Replacing the long-range repulsion in an acyclic C₁₂H₁₄ non-Kekulé diradical by a short-range lower bound

The molecule is C₁₂H₁₄, with the SMILES [CH2]C=CC(=CC(=C)C=C)C([CH2])=C. Its 12 carbons, numbered in that order, have one π orbital each, and the 11 bonds are 1–2–…–7, 8–9, 10–11, 4–10, 6–8 and 10–12. The Hamiltonian is H = −t Σ hᵢⱼ + U Σ nᵢ↑nᵢ↓ + Σ Vᵢⱼ(nᵢ − 1)(nⱼ − 1), where hᵢⱼ = Σσ (c†ᵢσ cⱼσ + h.c.) hops along a bond. Here t = 2.4 eV and U = 11.26 eV. The geometry is idealized as flat, with bonds of 1.4 Å and 120° angles; 1–2–3–4, 2–3–4–5, 10–4–5–6, 3–4–10–11, 4–5–6–8 and 5–6–8–9 are trans. The last sum has each pair of atoms once. At r Å apart, Vᵢⱼ is Ohno's form U/√(1 + (Ur/14.4)²) rounded to 0.01 eV, which at the shortest distances gives 7.59 eV at 1.40 Å, 5.25 eV at 2.425 Å and 4.68 eV at 2.80 Å.

E₀ is the lowest energy of this finite Pariser–Parr–Pople model with 12 π electrons. How much of the repulsion can a short-range model keep, while staying below it as an operator?

Bounds are rounded outwards (lower ones down, upper ones up), and the uniform repulsion W is rounded down. Errors come from the printed numbers.

Up to one-body terms the repulsion is ½Σᵢⱼ Vᵢⱼnᵢnⱼ, with Vᵢᵢ = U. Some of its rows are:
atom 1: 11.26, 7.59, 5.25, 3.67, 2.87, 2.77, 3.28, 2.20, 2.02, 3.28, 2.51, 3.67
atom 2: 7.59, 11.26, 7.59, 5.25, 3.67, 3.28, 3.67, 2.51, 2.20, 4.68, 3.28, 5.25
atom 3: 5.25, 7.59, 11.26, 7.59, 5.25, 4.68, 5.25, 3.28, 2.77, 5.25, 3.67, 4.68
atom 4: 3.67, 5.25, 7.59, 11.26, 7.59, 5.25, 4.68, 3.67, 2.87, 7.59, 5.25, 5.25
atom 5: 2.87, 3.67, 5.25, 7.59, 11.26, 7.59, 5.25, 5.25, 3.67, 5.25, 4.68, 3.67
atom 6: 2.77, 3.28, 4.68, 5.25, 7.59, 11.26, 7.59, 7.59, 5.25, 3.67, 3.28, 2.87

Put xᵢ = nᵢ − 1, so that Σxᵢ = 0; all eigenvalues below are on such neutral vectors. If V − W is positive semidefinite on them, dropping ½x·(V − W)x can only lower the energy. This is Onsager's argument, and it leaves the repulsion W and a one-body potential. The simpler model's ground state, tried in the full H, also gives an upper bound. A uniform on-site W can be as large as V's least eigenvalue, 1.788 eV, whose charge pattern is (0.03, −0.12, 0.30, −0.59, 0.38, −0.32, 0.09, 0.13, −0.05, 0.47, −0.18, −0.13). With W = 1.78 eV, the dropped term's mean in H's numerical ground state is spread over V's eigenvectors as follows.

eigenvalue v | ⟨x²⟩ along it | ½(v − 1.78)⟨x²⟩
1.788 | 0.6621 | 0.003
2.120 | 0.6351 | 0.108
2.551 | 0.5586 | 0.215
3.217 | 0.5391 | 0.387
3.954 | 0.4848 | 0.527
5.331 | 0.3257 | 0.578
6.113 | 0.2658 | 0.576
6.350 | 0.1913 | 0.437
10.105 | 0.1138 | 0.474
13.790 | 0.0757 | 0.455
19.898 | 0.0393 | 0.356

A small semidefinite program then chooses, for each of three ranges, a W that is positive semidefinite on neutral vectors and makes that mean nearly least, and V − W ⪰ 0 is checked exactly after rounding. The longest-ranged W is not shown. The table has each entry where some W isn't 0.

atom or pair | V | W on-site | W up to one bond
1 | 11.26 | 4.98 | 6.56
2 | 11.26 | 1.27 | 3.90
3 | 11.26 | 2.41 | 3.33
4 | 11.26 | 1.26 | 4.04
5 | 11.26 | 2.65 | 4.07
6 | 11.26 | 0.89 | 3.58
7 | 11.26 | 3.42 | 4.77
8 | 11.26 | 1.72 | 5.38
9 | 11.26 | 4.27 | 6.89
10 | 11.26 | 0.43 | 3.77
11 | 11.26 | 4.86 | 4.90
12 | 11.26 | 5.44 | 5.17
1–2 | 7.59 | 0 | 1.97
2–3 | 7.59 | 0 | 0.87
3–4 | 7.59 | 0 | 1.15
4–5 | 7.59 | 0 | 1.39
4–10 | 7.59 | 0 | 1.04
5–6 | 7.59 | 0 | 1.13
6–7 | 7.59 | 0 | 1.04
6–8 | 7.59 | 0 | 1.24
8–9 | 7.59 | 0 | 2.88
10–11 | 7.59 | 0 | 1.02
10–12 | 7.59 | 0 | 1.48

Each interacting model's energy is certified by Barta's inequality in Lieb's cone of spin-reflection-positive states, in about 9.0 s. The best determinant found, which breaks spin symmetry with |n↑ − n↓| up to 0.69, gives −21.775 eV, which is 1.449 eV above the last row's upper bound. Errors are measured from that bound, as shares of this correlation energy.

W | largest eigenvalue of V − W | dropped term's mean in H's state | Σ⟨nᵢ↑nᵢ↓⟩ in the simpler model | E₀ ≥ | E₀ ≤ | lower bound's error
none (Hartree) | 19.90 | 7.579 | degenerate | −32.804 | – | 661%
uniform on-site | 18.12 | 4.116 | 2.43 | −28.145 | −22.162 | 340%
on-site | 17.37 | 2.723 | 2.19 | −26.404 | −22.638 | 219%
up to one bond | 12.48 | 1.423 | 2.09 | −24.784 | −23.063 | 108%
up to two bonds | 9.34 | 0.855 | 2.04 | −24.143 | −23.152 | 63%
all of V | 0.00 | 0.000 | 1.95 | −23.225 | −23.224 | –

Cutting V off in the fluctuations x, while keeping the one-body potential, isn't safe. Taking U alone or U and the bonds' Vᵢⱼ as W leaves least eigenvalues of −9.47 and −11.42 eV in V − W, and gives energies of about −13.384 and −27.118 eV, the first of which is above E₀.